Magnetization steps of spins 1/2 on a 10-site fragment of the square lattice

All 10 sites have spin s = 1/2. H = Σ J Sᵢ·Sⱼ over 11 bonds:
J = 1 on 1–2, 1–3, 2–4, 3–4, 3–5, 5–6, 6–7, 7–8, 7–9, 8–10, 9–10
Bound the lowest energy E(S) of each total spin. With M the total Sᶻ, which M are provably the ground state's in H − hM?

Bounds on E(S) are rounded outwards (lower ones down, upper ones up), and the largest ε is rounded up. Gaps, steps and percentages come from the printed numbers.

The polarized state has E(5) = 11×0.25 = 2.75. A magnon Σ uᵢS⁻ᵢ lowers this by ε if εuᵢ = Σⱼ J sⱼ(uᵢ − uⱼ). Here Σⱼ J sⱼ is 1 on {1,2,4,5,6,8,9,10} and 1.5 on {3,7}, which leads to ε(ε − 1)³(ε³ − 4ε² + 4ε − 1/4)(ε³ − 4ε² + (9/2)ε − 5/4) = 0. The largest ε is the top root of ε³ − 4ε² + 4ε − 1/4, just under 2.3278. Magnons are bosons whose hard cores and SᶻSᶻ repulsion (J > 0) only raise the energy, so E(5 − k) ≥ 2.75 − 2.3278k, and ε is the saturation field.

For S = 3, split H − 2.4M into solvable pieces, whose minima add up to a lower bound. S(A) sums the spins on the sites A, and a ⊗ b → c gives the sizes of two spins and of their sum. M′ is a piece's own M:
  0.8 S₁·S₂ − 0.8M′ is least at 1/2 ⊗ 1/2 → 0: 0.8×(−0.75) − 0.8×0 = −0.6; likewise S₂·S₄, S₈·S₁₀ and S₉·S₁₀
  0.2 S₃·S₅ − 0.2M′ is least at 1/2 ⊗ 1/2 → 0: 0.2×(−0.75) − 0.2×0 = −0.15; likewise S₆·S₇
  S₅·S₆ − M′ is least at 1/2 ⊗ 1/2 → 0: −0.75 − 1×0 = −0.75
  0.4 S₃·S(1,4) − 0.6M′ is least at 1/2 ⊗ 1 → 1/2: 0.4×(−1) − 0.6×(1/2) = −0.7; likewise S₇·S(8,9)
  0.4 S₃·S(1,5) − 0.6M′ is least at 1/2 ⊗ 1 → 1/2: 0.4×(−1) − 0.6×(1/2) = −0.7; likewise S₃·S(4,5), S₇·S(6,8) and S₇·S(6,9)
  0.2 S(1,4)·S(2,3) − 0.4M′ is least at 1 ⊗ 1 → 1: 0.2×(−1) − 0.4×1 = −0.6; likewise S(7,10)·S(8,9)
Bonds in several pieces get their full J: 0.8 + 0.2 = 1 on 1–2; 2×0.4 + 0.2 = 1 on 1–3, 3–5 (and bonds equivalent by symmetry). The pieces' fields total 0.8 + 2×0.6 + 0.4 = 2.4 on 1, 4, 8, 9; 2×0.8 + 0.4 = 2 on 2, 10; 3×0.6 + 0.4 + 0.2 = 2.4 on 3, 7; 1 + 2×0.6 + 0.2 = 2.4 on 5, 6. The field missing on single spins costs at most 2×0.4×(1/2) = 0.4. The sum is −4×0.6 − 2×0.15 − 0.75 − 2×0.7 − 4×0.7 − 2×0.6 − 0.4 = −9.25, so at M = S, E(S) ≥ −9.25 + 2.4S.

A moment bound minimizes ⟨H⟩ requiring only ⟨O†O⟩ ≥ 0 for spin polynomials O of a given degree (at degree 3, scalars and vectors on connected sites), and that S² acts as S(S+1) in the moments used. From degree 2 it also uses two facts about a sector's lowest state: ⟨[H, Sᵢ·Sⱼ×Sₖ]⟩ = 0, and ⟨[O, [H, O]]⟩ ≥ 0 for O = Σ c Sᵢ·Sⱼ. At S = 3 the sizes are 17 (<0.1 s), 175 (0.2 s) and 279 (0.2 s) moments. Certified bounds on E(S), with the pieces retuned for each S:
S | multiplets | magnons ≥ | pieces ≥ | degree 1 ≥ | degree 2 ≥ | degree 3 ≥ | trial ≤
4 | 9 | 0.422 | 0.350 | −4.121 | 0.422 | 0.422 | 0.423
3 | 35 | −1.906 | −2.050 | −5.829 | −1.824 | −1.809 | −1.805
2 | 75 | −4.234 | −3.917 | −7.084 | −3.309 | −3.232 | −3.201
1 | 90 | −6.562 | −4.917 | −7.888 | −4.431 | −4.377 | −4.373
0 | 42 | −8.889 | −5.250 | −8.251 | −4.959 | −4.959 | −4.958

Relative to the spectrum's width, about 2.75 + 4.958 = 7.708, the worst gaps to the trial energies are 51% for magnons (at S = 0), 9.3% for pieces (at S = 2), 59% for degree 1 (at S = 4), 1.4% for degree 2 (at S = 2) and 0.40% for degree 3 (at S = 2).

M = S is lowest wherever its trial energy − hS is below the lower bound − hS′ of every other spin S′. That proves these steps below saturation:
  M = 0 between h = 0 and −4.377 + 4.958 = 0.581
  M = 1 between h = −4.373 + 4.959 = 0.586 and −3.232 + 4.373 = 1.141
  M = 2 between h = −3.201 + 4.377 = 1.176 and −1.809 + 3.201 = 1.392
  M = 3 between h = −1.805 + 3.232 = 1.427 and 0.422 + 1.805 = 2.227
  M = 4 between h = 0.423 + 1.809 = 2.232 and 2.75 − 0.423 = 2.327
The widest of these, at 3/5 of the full M, spans 34% of the saturation field. The graph is bipartite, so Lieb–Mattis gives S = 0 at h = 0 without any numerics.